Building the Kantorovich potential of three electrons on 11 sites of a square lattice

A finite lattice model has three electrons, at most one per site. The sites are A (1,0), B (2,0), C (0,1), D (1,1), E (2,1), F (0,2), G (1,2), H (2,2), J (3,2), K (0,3), L (1,4):

    A B
  C D E
  F G H J
  K
    L

The Coulomb pair energy 60/r is rounded to w = 60, 42, 30, 27, 21, 20, 19, 17, 15, 15 at squared distances r² = 1, 2, 4, 5, 8, 9, 10, 13, 16, 17. The mean occupations are ρ = A 0.4, B 0.2, C 0.4, D 0.3, E 0.1, F 0.4, G 0.2, H 0.1, J 0.4, K 0.4, L 0.1. A plan is a mixture of configurations (lists of occupied sites) with these means, and V is the least mean repulsion of any plan. No quantum state with these occupations has less.

The pair energies are
   B  C  D  E  F  G  H  J  K  L
A 60 42 60 42 27 30 27 21 19 15
B    27 42 60 21 27 30 27 17 15
C       60 30 60 42 27 19 30 19
D          60 42 60 42 27 27 20
E             27 42 60 42 21 19
F                60 30 20 60 27
G                   60 30 42 30
H                      60 27 27
J                         19 21
K                            42

Given any potential u on the sites, call a configuration's repulsion minus its sum of u its net energy. If c is the lowest of the 165 net energies, averaging gives V ≥ c + Σ u_i ρ_i. Start from the potential of ρ less the one unit of charge nearest the site (its own first), rounded: u = A 54, B 47, C 64, D 77, E 63, F 68, G 70, H 57, J 42, K 48, L 38. The lowest is DFJ, with c = 89 − 77 − 68 − 42 = −98, so V ≥ −98 + 172.7 = 74.7.

If every lowest configuration has at most k electrons in a set S, but ρ(S) > k, raising u on S by δ gains δ(ρ(S) − k), until a fuller configuration ties. Each step scans many sets for an S with a large gain. It lists the configurations that are lowest, then one that ties with them soonest and its present net energy.
1. S = ABCDGK has ρ = 1.9 but gets 1 from DFJ. CEK has 2 there, at 81 − 64 − 63 − 48 = −94, so δ = 4. Now u = (58, 51, 68, 81, 63, 68, 74, 57, 42, 52, 38), c = −102, V ≥ 78.3.
2. S = ABG has ρ = 0.8 but gets none from CEK, DFJ, DJK. AFJ has 1 there, at 68 − 58 − 68 − 42 = −100, so δ = 2. Now u = (60, 53, 68, 81, 63, 68, 76, 57, 42, 52, 38), c = −102, V ≥ 79.9.
3. S = ACD has ρ = 1.1 but gets 1 from AFJ, CEK, DFJ, DJK. ACG has 2 there, at 114 − 60 − 68 − 76 = −90, so δ = 12. Now u = (72, 53, 80, 93, 63, 68, 76, 57, 42, 52, 38), c = −114, V ≥ 81.1.
4. S = BFGHKL has ρ = 1.4 but gets 1 from ACG, ACL, AFJ, CEK, DFJ, DJK. AFH has 2 there, at 84 − 72 − 68 − 57 = −113, so δ = 1. Now u = (72, 54, 80, 93, 63, 69, 77, 58, 42, 53, 39), c = −115, V ≥ 81.5.
5. S = FGKL has ρ = 1.1 but gets 1 from ACG, ACL, AFH, AFJ, BCG, CEK, DFJ, DJK. AGL has 2 there, at 75 − 72 − 77 − 39 = −113, so δ = 2. Now u = (72, 54, 80, 93, 63, 71, 79, 58, 42, 55, 41), c = −117, V ≥ 81.7.
6. S = BFKL has ρ = 1.1 but gets at most 1 from ACG, ACL, AFH, AFJ, AGL, BCG, CEK, DFJ, DJK. BDK has 2 there, at 86 − 54 − 93 − 55 = −116, so δ = 1. Now u = (72, 55, 80, 93, 63, 72, 79, 58, 42, 56, 42), c = −118, V ≥ 81.8.
7. S = ACDFGK has ρ = 2.1 but gets 2 from ACL, AFH, AFJ, AGL, BCG, BDK, CEK, DFJ, DFL, DJK. ACG has 3 there, at 114 − 72 − 80 − 79 = −117, so δ = 1. Now u = (73, 55, 81, 94, 63, 73, 80, 58, 42, 57, 42), c = −120, V ≥ 81.9.

The lowest configurations can now be mixed into ρ, and such a plan attains the bound:
probability | configuration | repulsion | sum of u
0.2 | AFJ | 27 + 21 + 20 = 68 | 188
0.2 | BCG | 27 + 27 + 42 = 96 | 216
0.2 | DJK | 27 + 27 + 19 = 73 | 193
0.1 | ACK | 42 + 19 + 30 = 91 | 211
0.1 | AFH | 27 + 27 + 30 = 84 | 204
0.1 | CEK | 30 + 30 + 21 = 81 | 201
0.1 | DFL | 42 + 20 + 27 = 89 | 209
Hence V = 0.2·68 + 0.2·96 + 0.2·73 + 0.1·91 + 0.1·84 + 0.1·81 + 0.1·89 = 81.9, which is 58.16 below the mean field, Σ_{i<j} w_ij ρ_i ρ_j = 140.06. Relative to that 58.16, the gap was 12% initially, 3.4% after step 2, 0.69% after step 4 and 0.17% after step 6.

An error in the potential leaves the bound valid, at this price:
change | a lowest configuration | change in c | change in Σ u_i ρ_i | loss
u_A + 5 | ACG | −5 | 2 | 3
u_A − 5 | BCG | 0 | −2 | 2
u_F + 5 | AFH | −5 | 2 | 3
u_F − 5 | ACG | 0 | −2 | 2
u_K + 5 | ACK | −5 | 2 | 3
u_K − 5 | ACG | 0 | −2 | 2
u_B + 5 | BCG | −5 | 1 | 4
u_B − 5 | ACG | 0 | −1 | 1